Raising a lower bound with cutting planes, one fixed square at a time: one S–O π bond and one lone pair of the cation O=[SH+] with its O–S bond stretched to 1.65 Å

The cation HOS⁺ (SMILES O=[SH+]), with its O–S bond stretched from 1.40 to 1.65 Å. It lies in the xy plane. We keep 4 electrons in 5 localized RHF/cc-pVDZ orbitals, and freeze the other 20. Filled in the mean field: 1 = p(O), 2 = πz(O–S). Empty: 3 = πz*(O–S), 4 = outer π(O–S), 5 = outer pz(O). Outer orbitals lie beyond the valence shells.

Let a_p and b_p remove an up and a down electron from orbital p, and E_pq = a_p†a_q + b_p†b_q. Then H = Σ h_pq E_pq + ½ Σ (pq|rs) (E_pq E_rs − δ_qr E_ps) is defined by these rounded integrals, with h_pq = h_qp and (pq|rs) = (qp|rs) = (rs|pq). Any others are set to zero. That can drop small repulsion integrals, apart from their mean field, which we add to h. With that and the rounding, this H is only a model of the active space. Energies are in millihartree.
h11 = −2619, h22 = −2203, h33 = −2113, h44 = −1155, h55 = −1102, h14 = 358, h23 = −461, h25 = 209, h35 = 356
(11|11) = 792, (11|22) = 483, (11|33) = 525, (11|44) = 608, (11|55) = 568, (22|22) = 458, (22|33) = 465, (22|44) = 420, (22|55) = 444, (33|33) = 494, (33|44) = 445, (33|55) = 475, (44|44) = 514, (44|55) = 474, (55|55) = 522
(12|12) = 18, (13|13) = 22, (14|14) = 142, (15|15) = 15, (23|23) = 173, (24|24) = 9, (25|25) = 63, (34|34) = 9, (35|35) = 104, (45|45) = 21
(11|14) = −208, (11|23) = 210, (11|25) = −89, (11|35) = −176, (22|14) = −76, (22|23) = 59, (22|25) = −37, (22|35) = −88, (33|14) = −108, (33|23) = 91, (33|25) = −67, (33|35) = −113, (44|14) = −132, (44|23) = 128, (44|25) = −58, (44|35) = −120, (55|14) = −128, (55|23) = 158, (55|25) = −66, (55|35) = −136
(12|13) = 19, (12|15) = −7, (12|24) = −2, (12|34) = −7, (12|45) = 17, (13|15) = −10, (13|24) = −6, (13|34) = −9, (13|45) = 17, (14|23) = −91, (14|25) = 67, (14|35) = 93, (15|24) = 10, (15|34) = 11, (15|45) = −6, (23|25) = −49, (23|35) = −97, (24|34) = 6, (25|35) = 63, (34|45) = −6

E₀ is the lowest energy of this finite-basis H for 4 electrons with total spin 0. ⟨H⟩ is linear in the moments γ_pq = ⟨E_pq⟩ and Γ(pq|rs) = ⟨E_pq E_rs⟩ − δ_qr γ_ps, the spin-free one- and two-electron reduced density matrices (RDMs). As H is real, we can take the state to be real, with γ_pq = γ_qp and Γ(pq|rs) = Γ(rs|pq) = Γ(qp|sr). Minimizing ⟨H⟩ over all values of the moments that meet a chosen set of necessary conditions is a semidefinite program, and gives a lower bound (the variational 2-RDM method, or bootstrap).

Our operators are the excitations E_pq, the triplet excitations M_pq = √6 b_p†a_q, the singlet pairs S_pq = b_q a_p + b_p a_q, the triplet pairs T_pq = √6 a_q a_p, the hole pairs S† and T†, and c_p = √2 a_p and c†. The square roots only clear fractions. Averaging a state over all directions of its spin leaves γ and Γ unchanged, so we always do so, for trial states too. Then γ and Γ determine the averages of our operators' products, through ⟨a_p†a_q⟩ = γ_pq/2, ⟨a_p†b_r†b_s a_q⟩ = [2Γ(pq|rs) + Γ(ps|rq)]/6 and ⟨a_p†a_r†a_s a_q⟩ = [Γ(pq|rs) − Γ(ps|rq)]/6, and the same with a and b exchanged.

The N-representability conditions that we impose are:
- Sum rules, two for the number of electrons and one for the total spin: Σ γ_pp = 4, Σ_r Γ(pq|rr) = 3γ_pq and Σ_r Γ(pr|rq) = 0.
- The square O†O has ⟨O†O⟩ ≥ 0 for every real combination O of the operators in a chosen basis, so that their moment matrix ⟨A†B⟩ is positive semidefinite. It has a block for each type of operator, and the constant 1 counts as type E. Complete blocks give the P (S, T), Q (S†, T†) and G (E, M) conditions.

For a cubic operator O, the three-body terms cancel in the anticommutator {O†, O} = O†O + OO†, which we take as its square. So ⟨{O†, O}⟩ ≥ 0 is one more condition on the same moments (Erdahl). Cubic operators in the basis get blocks of their own, with entries ⟨{A†, B}⟩. The blocks Ec and Ma hold the products E_pq c_r (spin 1/2) and M_pq a_r (spin 3/2), and if complete they give the T2 condition. Sc and Ta hold S_pq c_r (spin 1/2) and T_pq a_r (spin 3/2), and give T1. Not all are independent, as S_pq c_r + S_qr c_p + S_rp c_q = 0.

This H is small enough to diagonalize, so we do that first. To make a trial state, we take the main kets of the exact lowest state, and optimize and round their amplitudes. This trial state, which we don't normalize, gives an upper bound. In its kets, pq creates the singlet pair a_p†b_q† + a_q†b_p†, and pp creates a_p†b_p†.
ψ = 1000|11 22⟩ − 374|11 33⟩ − 53|22 44⟩ + 38|14 23⟩ − 38|22 33⟩ + 36|11 23⟩ − 30|11 25⟩ + 25|33 44⟩ − 21|14 25⟩ + 16|14 22⟩ − 12|14 33⟩ + 10|11 35⟩ − 10|11 55⟩ + 10|13 24⟩ + 10|14 35⟩ + 9|22 35⟩ + 5|12 45⟩ − 5|22 55⟩ − 4|23 44⟩ + 3|33 55⟩ − 3|35 44⟩ − 2|13 45⟩
Its energy is U ≈ −6590.618, and its correlation energy, counted from its first ket, is 93. The orbitals hold 1.98, 1.75, 0.25, 0.01 and 0.00 electrons, each rounded separately. By the gap we mean U minus the lower bound, and by a gain or loss a rise or fall of the lower bound. We also use E₀ to judge our progress and decide when to stop.

We start with every linear and quadratic operator in the basis. The bound is then −6592.897.

Instead of enlarging the basis, we now add cutting planes: single conditions ⟨{O†, O}⟩ ≥ 0, in which O has up to 6 terms with fixed coefficients. The most violated cut on a few operators is the lowest eigenvector of their moment matrix at the minimizer. We also try 1 − θ times that matrix plus θ times the trial state's, which favours an O that nearly annihilates ψ. The eigenvectors are scaled and rounded to integers.

If the square averages to −v at the minimizer and to s in ψ, then moving the minimizer a fraction v/(v + s) of the way to ψ satisfies the cut. So its gain has the ceiling gap × v/(v + s). At each step we search the cubic operators for small sets that give a violated cut, and shortlist up to ten by cheap estimates that use ψ. We make their cuts for θ = 0, 0.5, 0.8 and 0.95, and discard any that the minimizer satisfies. We try the rest by solving again, and keep the best. Those that we show or work through are picked afterwards: the winner, and a random sample that favours cuts from the same set. Choices are made before rounding, and ties or very near ties are broken arbitrarily. Gains, losses and computed bounds follow from the rounded gaps, so a very small gain or loss shows as zero. Moments, matrix entries, weights and other diagnostics are each rounded from unrounded values, so they can disagree in the last digits, or show as zero when small. Numbers are computed in floating point unless they are called proved. Proved bounds are rounded outwards, and the windows between them come from the printed numbers, as do percentages. By the minimizer we mean the optimal moments, taken near their analytic centre if they aren't unique.

The dual solution is a certificate: it writes ⟨H⟩ as the bound plus nonnegative terms, such as weighted squares. A term's slack is its value in ψ, so the slacks add up to the gap and show where the bound, or ψ, falls short. In a tight certificate, an operator's square can therefore have a large weight only if the operator nearly annihilates ψ. A certificate's split into squares isn't unique, so squares that we quote in different places can come from different splits.

Step 1. The gap is 2.279. We try 22 cuts, and show 7.
Terms with most slack, taking at most one from each block: the square of E14 − 0.84 E23 + 0.67 E35 + 0.64 E25 + … with weight 201 has 0.8; the square of M45 + 0.58 M12 − 0.52 M13 + 0.25 M15 + … with weight 34 has 0.20.
The minimizer has γ33 = 0.264 (0.253 in ψ). For A = S22c5, B = S33c5 and C = S23c5,
⟨{A†, A}⟩ = 8 − 8γ22 − 4γ55 + 4Γ(22|22) + 4Γ(22|55) = 0.9777
⟨{A†, B}⟩ = 4Γ(23|23) = −2.6019, ⟨{B†, B}⟩ = 8 − 8γ33 − 4γ55 + 4Γ(33|33) + 4Γ(33|55) = 6.893
⟨{A†, C}⟩ = −4γ23 + 4Γ(22|23) + 2Γ(23|55) = 0.0967, ⟨{B†, C}⟩ = −4γ23 + 4Γ(23|33) + 2Γ(23|55) = −0.243, ⟨{C†, C}⟩ = 4 − 2γ22 − 2γ33 − 2γ55 + 2Γ(22|33) + Γ(22|55) + 2Γ(23|32) + Γ(33|55) = 0.022
In ψ, these entries are 0.9759; −2.5958, 6.946; 0.1021, −0.2546, 0.0284.
θ | O | ⟨{O†, O}⟩ | in ψ | ceiling | gain
0 | 8A + 3B − 2C | −0.37 | 0.27 | 1.32 | 0.049
0.5 | 11A − 4C + 4B | −0.76 | 0.41 | 1.48 | 0.050
0.95 | 14A − 6C + 5B | −1.2 | 0.66 | 1.47 | 0.044
0.5 | 18 M31a3 − 13 M32a4 − 8 M21a2 − 8 M21a3 + 4 M23a4 + 2 M31a2 | −4.1 | 1.8 | 1.58 | 0.181
0.8 | 30 S22c5 − 22 S23c5 − 18 S33c2 + 11 S33c5 − S11c2 | −13 | 2.6 | 1.90 | 0.133
0 | 14 S23c4 − 13 S22c4 − 10 S23c1 + 5 S33c1 − 4 S33c4 + 2 S22c1 | −3.1 | 1.2 | 1.64 | 0.127
0 | 8 S22c5 − 3 S23c5 + 3 S33c5 − 2 S33c2 | −0.55 | 0.28 | 1.51 | 0.080
We keep the square of 18 M31a3 − 13 M32a4 − 8 M21a2 − 8 M21a3 + 4 M23a4 + 2 M31a2. To see why M21a3 and M31a2 go together, note that M21a3|11 33⟩ = −M31a2|11 22⟩. These kets have amplitudes −374 and 1000 in ψ, so they cancel in M21a3 − 0.37 M31a2. Its square averages to 0.016 in ψ, against 0.75 for M21a3 alone.

Step 2. The gap is 2.098. We try 19 cuts, and show 6.
Slack in each block or other part of the certificate, leaving out any that rounds to zero: E 0.92, M 0.52, S 0.13, S† 0.13, T 0.25, cuts 0.15.
The minimizer has γ33 = 0.264 (0.253 in ψ). For A = S22c5 and B = S33c5,
⟨{A†, A}⟩ = 8 − 8γ22 − 4γ55 + 4Γ(22|22) + 4Γ(22|55) = 0.9667
⟨{A†, B}⟩ = 4Γ(23|23) = −2.5854, ⟨{B†, B}⟩ = 8 − 8γ33 − 4γ55 + 4Γ(33|33) + 4Γ(33|55) = 6.877
In ψ, these entries are 0.9759; −2.5958, 6.946.
θ | O | ⟨{O†, O}⟩ | in ψ | ceiling | gain
0 | 8A + 3B | −0.34 | 0.37 | 1.00 | 0.055
0.8 | 38 M22a3 + 37 M32a3 + 10 M11a2 + 6 M43a4 + M23a5 | −5.9 | 4.1 | 1.24 | 0.008
0 | 31 M41a4 − 10 M21a2 − 9 M53a4 + 5 M32a4 − 2 M23a4 + M34a5 | −2.8 | 1.6 | 1.34 | 0.098
0 | 27 M41a4 − 10 M21a2 − 7 M53a4 + M34a5 | −1.7 | 1.5 | 1.11 | 0.059
0.95 | 16 M31a3 − 11 M32a4 − 10 M33a4 − 8 M21a3 + 4 M23a4 + 2 M31a2 | −1.4 | 1.0 | 1.22 | 0.050
0 | 4 S24c1 − 3 S13c4 − 2 S12c4 | −0.12 | 0.025 | 1.74 | 0.075
We keep the square of 31 M41a4 − 10 M21a2 − 9 M53a4 + 5 M32a4 − 2 M23a4 + M34a5. Since M53a4 takes an electron from the nearly empty outer π(O–S), and its adjoint takes an electron from the nearly empty outer pz(O), both nearly annihilate ψ, and its square averages to only 0.016 there.

Step 3. The gap is 2.000. We try 19 cuts, and show 5.
The minimizer has γ33 = 0.264 (0.253 in ψ). For A = S22c5 and B = S33c5,
⟨{A†, A}⟩ = 8 − 8γ22 − 4γ55 + 4Γ(22|22) + 4Γ(22|55) = 0.9663
⟨{A†, B}⟩ = 4Γ(23|23) = −2.5852, ⟨{B†, B}⟩ = 8 − 8γ33 − 4γ55 + 4Γ(33|33) + 4Γ(33|55) = 6.878
In ψ, these entries are 0.9759; −2.5958, 6.946.
θ | O | ⟨{O†, O}⟩ | in ψ | ceiling | gain
0 | 8A + 3B | −0.34 | 0.37 | 0.96 | 0.050
0.8 | 6 M43a4 − 5 M11a3 + 5 M32a3 + 3 M22a3 + 2 M11a2 | −0.33 | 0.067 | 1.66 | 0.038
0.5 | 22 M22a3 + 17 M32a3 − 7 M32a5 + 6 M11a2 + 3 M23a5 | −2.4 | 1.9 | 1.12 | 0.019
0.8 | 40 M32a3 + 35 M22a3 + M12a4 + M23a5 | −4.1 | 4.9 | 0.91 | 0.005
0.5 | 26 M31a3 − 17 M32a4 − 15 M21a3 − 15 M33a4 + 6 M23a4 + 4 M31a2 | −4.4 | 2.7 | 1.24 | 0.060
We keep the square of 26 M31a3 − 17 M32a4 − 15 M21a3 − 15 M33a4 + 6 M23a4 + 4 M31a2. Note that (M32a4)†|11 33⟩ = −(M23a4)†|11 22⟩. These kets have amplitudes −374 and 1000 in ψ, so they cancel in the adjoint of M32a4 − 0.37 M23a4. Its square averages to 0.017 in ψ, against 0.75 for M32a4 alone.

Step 4. The gap is 1.940. We try 12 cuts, and show 4.
The minimizer has γ33 = 0.266 (0.253 in ψ). For A = S22c5 and B = S33c5,
⟨{A†, A}⟩ = 8 − 8γ22 − 4γ55 + 4Γ(22|22) + 4Γ(22|55) = 0.9827
⟨{A†, B}⟩ = 4Γ(23|23) = −2.606, ⟨{B†, B}⟩ = 8 − 8γ33 − 4γ55 + 4Γ(33|33) + 4Γ(33|55) = 6.873
In ψ, these entries are 0.9759; −2.5958, 6.946.
θ | O | ⟨{O†, O}⟩ | in ψ | ceiling | gain
0 | 8A + 3B | −0.34 | 0.37 | 0.93 | 0.032
0 | 5 M32a5 − 3 M22a3 − 3 M52a5 − 2 M11a2 − 2 M23a5 − M11a5 | −0.18 | 0.22 | 0.87 | 0.052
0.5 | 13 M32a5 − 7 M52a5 − 5 M23a5 − 2 M11a5 − 2 M53a5 | −0.52 | 0.63 | 0.88 | 0.027
0.8 | 19 M21a3 − 12 M22a4 + 9 M21a2 − 8 M21a5 − 8 M31a3 − 6 M31a2 | −1.6 | 2.5 | 0.76 | 0.011
We keep the square of 5 M32a5 − 3 M22a3 − 3 M52a5 − 2 M11a2 − 2 M23a5 − M11a5. Note that (M32a5)†|11 33⟩ = −(M23a5)†|11 22⟩. These kets have amplitudes −374 and 1000 in ψ, so they cancel in the adjoint of M32a5 − 0.37 M23a5. Its square averages to 0.0015 in ψ, against 0.73 for M32a5 alone.

Step 5. The gap is 1.888. We try 15 cuts, and show 4.
The minimizer has γ33 = 0.265 (0.253 in ψ) and Γ(23|23) = −0.6519 (−0.6490 in ψ; coefficient 173 in ⟨H⟩, counting every term with this moment). For A = S22c5, B = S33c5 and C = S14c5,
⟨{A†, A}⟩ = 8 − 8γ22 − 4γ55 + 4Γ(22|22) + 4Γ(22|55) = 0.9861
⟨{A†, B}⟩ = 4Γ(23|23) = −2.6078, ⟨{B†, B}⟩ = 8 − 8γ33 − 4γ55 + 4Γ(33|33) + 4Γ(33|55) = 6.876
⟨{A†, C}⟩ = 4Γ(12|42) = 0.010, ⟨{B†, C}⟩ = 4Γ(13|43) = −0.002, ⟨{C†, C}⟩ = 4 − 2γ11 − 2γ44 − 2γ55 + 2Γ(11|44) + Γ(11|55) + 2Γ(14|41) + Γ(44|55) = 0.05
In ψ, these entries are 0.9759; −2.5958, 6.946; 0.0045, −0.004, 0.03.
θ | O | ⟨{O†, O}⟩ | in ψ | ceiling | gain
0 | 8A + 3B − C | −0.28 | 0.36 | 0.83 | 0.006
0.5 | 40 M31a4 − 25 M21a4 − 3 M12a4 − 2 M13a4 | −4.5 | 2.8 | 1.16 | 0.024
0 | 18 M31a4 − 11 M21a4 − 10 M51a4 − M12a4 − M13a4 | −1.3 | 0.61 | 1.29 | 0.033
0.8 | 40 S11c4 + 8 S23c1 − 3 S23c4 + S33c4 − S44c1 | −1.9 | 2.1 | 0.90 | 0.001
We keep the square of 18 M31a4 − 11 M21a4 − 10 M51a4 − M12a4 − M13a4. Note that (M31a4)†|22 33⟩ = −(M13a4)†|11 22⟩. These kets have amplitudes −38 and 1000 in ψ, so they cancel in the adjoint of M31a4 − 0.038 M13a4. Its square averages to 0.00061 in ψ, against 0.0081 for M31a4 alone.

Step 6. The gap is 1.855. We try 11 cuts, and show 5.
The minimizer has γ33 = 0.265 (0.253 in ψ) and Γ(23|23) = −0.653 (−0.649 in ψ; coefficient 173 in ⟨H⟩). For A = S22c5 and B = S33c5,
⟨{A†, A}⟩ = 8 − 8γ22 − 4γ55 + 4Γ(22|22) + 4Γ(22|55) = 0.9871
⟨{A†, B}⟩ = 4Γ(23|23) = −2.6104, ⟨{B†, B}⟩ = 8 − 8γ33 − 4γ55 + 4Γ(33|33) + 4Γ(33|55) = 6.881
In ψ, these entries are 0.9759; −2.5958, 6.946.
θ | O | ⟨{O†, O}⟩ | in ψ | ceiling | gain
0 | 8A + 3B | −0.20 | 0.37 | 0.65 | 0.005
0 | 39 M32a5 − 32 M53a5 − 16 M23a5 − 13 M41a5 − 9 M11a5 + M14a5 | −3.5 | 11 | 0.45 | 0.006
0.5 | 23 M41a4 − 6 M21a2 + 4 M31a3 + 2 M42a3 − M12a3 − M21a3 | −0.35 | 0.31 | 0.98 | 0.016
0 | 20 M41a4 − 7 M21a2 + 3 M31a3 + 2 M42a3 − M21a3 | −0.27 | 0.35 | 0.81 | 0.011
0.95 | 8 S22c5 + 3 S33c5 − S14c5 | −0.29 | 0.36 | 0.83 | 0.008
We keep the square of 23 M41a4 − 6 M21a2 + 4 M31a3 + 2 M42a3 − M12a3 − M21a3.

Step 7. The gap is 1.839. We try 7 cuts, and show 2.
The minimizer has γ33 = 0.265 (0.253 in ψ) and Γ(23|23) = −0.6520 (−0.6490 in ψ; coefficient 173 in ⟨H⟩). For A = S22c5, B = S33c5 and C = S14c5,
⟨{A†, A}⟩ = 8 − 8γ22 − 4γ55 + 4Γ(22|22) + 4Γ(22|55) = 0.9841
⟨{A†, B}⟩ = 4Γ(23|23) = −2.6078, ⟨{B†, B}⟩ = 8 − 8γ33 − 4γ55 + 4Γ(33|33) + 4Γ(33|55) = 6.882
⟨{A†, C}⟩ = 4Γ(12|42) = 0.0092, ⟨{B†, C}⟩ = 4Γ(13|43) = −0.004, ⟨{C†, C}⟩ = 4 − 2γ11 − 2γ44 − 2γ55 + 2Γ(11|44) + Γ(11|55) + 2Γ(14|41) + Γ(44|55) = 0.05
In ψ, these entries are 0.9759; −2.5958, 6.946; 0.0045, −0.004, 0.03.
θ | O | ⟨{O†, O}⟩ | in ψ | ceiling | gain
0 | 8A + 3B − C | −0.33 | 0.36 | 0.88 | 0.018
0.8 | 8 S22c5 + 3 S33c5 | −0.26 | 0.37 | 0.76 | 0.014
We keep the square of 8 S22c5 + 3 S33c5 − S14c5. Note that (S22c5)†|11 33⟩ = (S33c5)†|11 22⟩. These kets have amplitudes −374 and 1000 in ψ, so they cancel in the adjoint of S22c5 + 0.37 S33c5. Its square averages to 0.006 in ψ, against 1.0 for S22c5 alone.

With 7 cuts, the bound is −6592.439 and the gap is 1.821. We stop here, because our limited search finds no candidate that gains much, though a wider one might. These are the cuts' weights in the final certificate, and what each is now worth:
step | gain when added | weight now | loss if removed now
1 | 0.181 | 0.035 | 0.041
2 | 0.098 | 0.010 | 0.002
3 | 0.060 | 0.021 | 0.040
4 | 0.052 | 0.47 | 0.059
5 | 0.033 | 0.051 | 0.050
6 | 0.016 | 0.10 | 0.026
7 | 0.018 | 0.071 | 0.018
Putting the cuts' terms into the basis instead (26 more operators), so that the solver can choose the coefficients, leaves a gap of 1.589.

For comparison, we can always take the most violated cut that we find, with θ = 0. To offset the factors √6, we divide the violations in blocks Ma and Ta by 1.5 before comparing them. That gives these cuts and gaps: 35 S22c5 − 16 S23c5 − 13 S33c2 + 13 S33c5 − S11c2 → 2.173; 21 S23c4 − 15 S24c3 + 8 S44c1 − 3 S22c4 + 2 S33c1 − S35c4 → 2.119; 3 S13c4 − 3 S24c1 + 2 S12c4 − S34c1 → 2.055; 18 M31a3 − 13 M32a4 − 9 M21a2 − 5 M33a4 + 4 M23a4 − 3 M21a3 → 1.972; 15 S24c1 − 9 S12c4 − 7 S13c4 − 3 S22c3 + S11c3 → 1.938; 37 S11c4 + 9 S12c3 + 9 S23c4 − 6 S22c4 − S35c4 → 1.912; 40 S22c5 + 16 S33c5 + 10 S23c5 − 6 S14c5 + S55c2 + S55c3 → 1.891. After as many cuts, the search above had 1.821.

Completing every cubic block would leave a gap of 0.074.

The sum-of-squares certificate for the conditions that we chose, rounded to rational numbers and verified in exact arithmetic, proves E₀ ≥ −6592.439.

With the trial state, we have proved −6592.439 ≤ E₀ ≤ −6590.618, a window of 1.821, or 2.0% of ψ's correlation energy. Our earlier diagonalization gave E₀ ≈ −6590.657, so the lower bound is off by 1.782 and the upper by 0.039.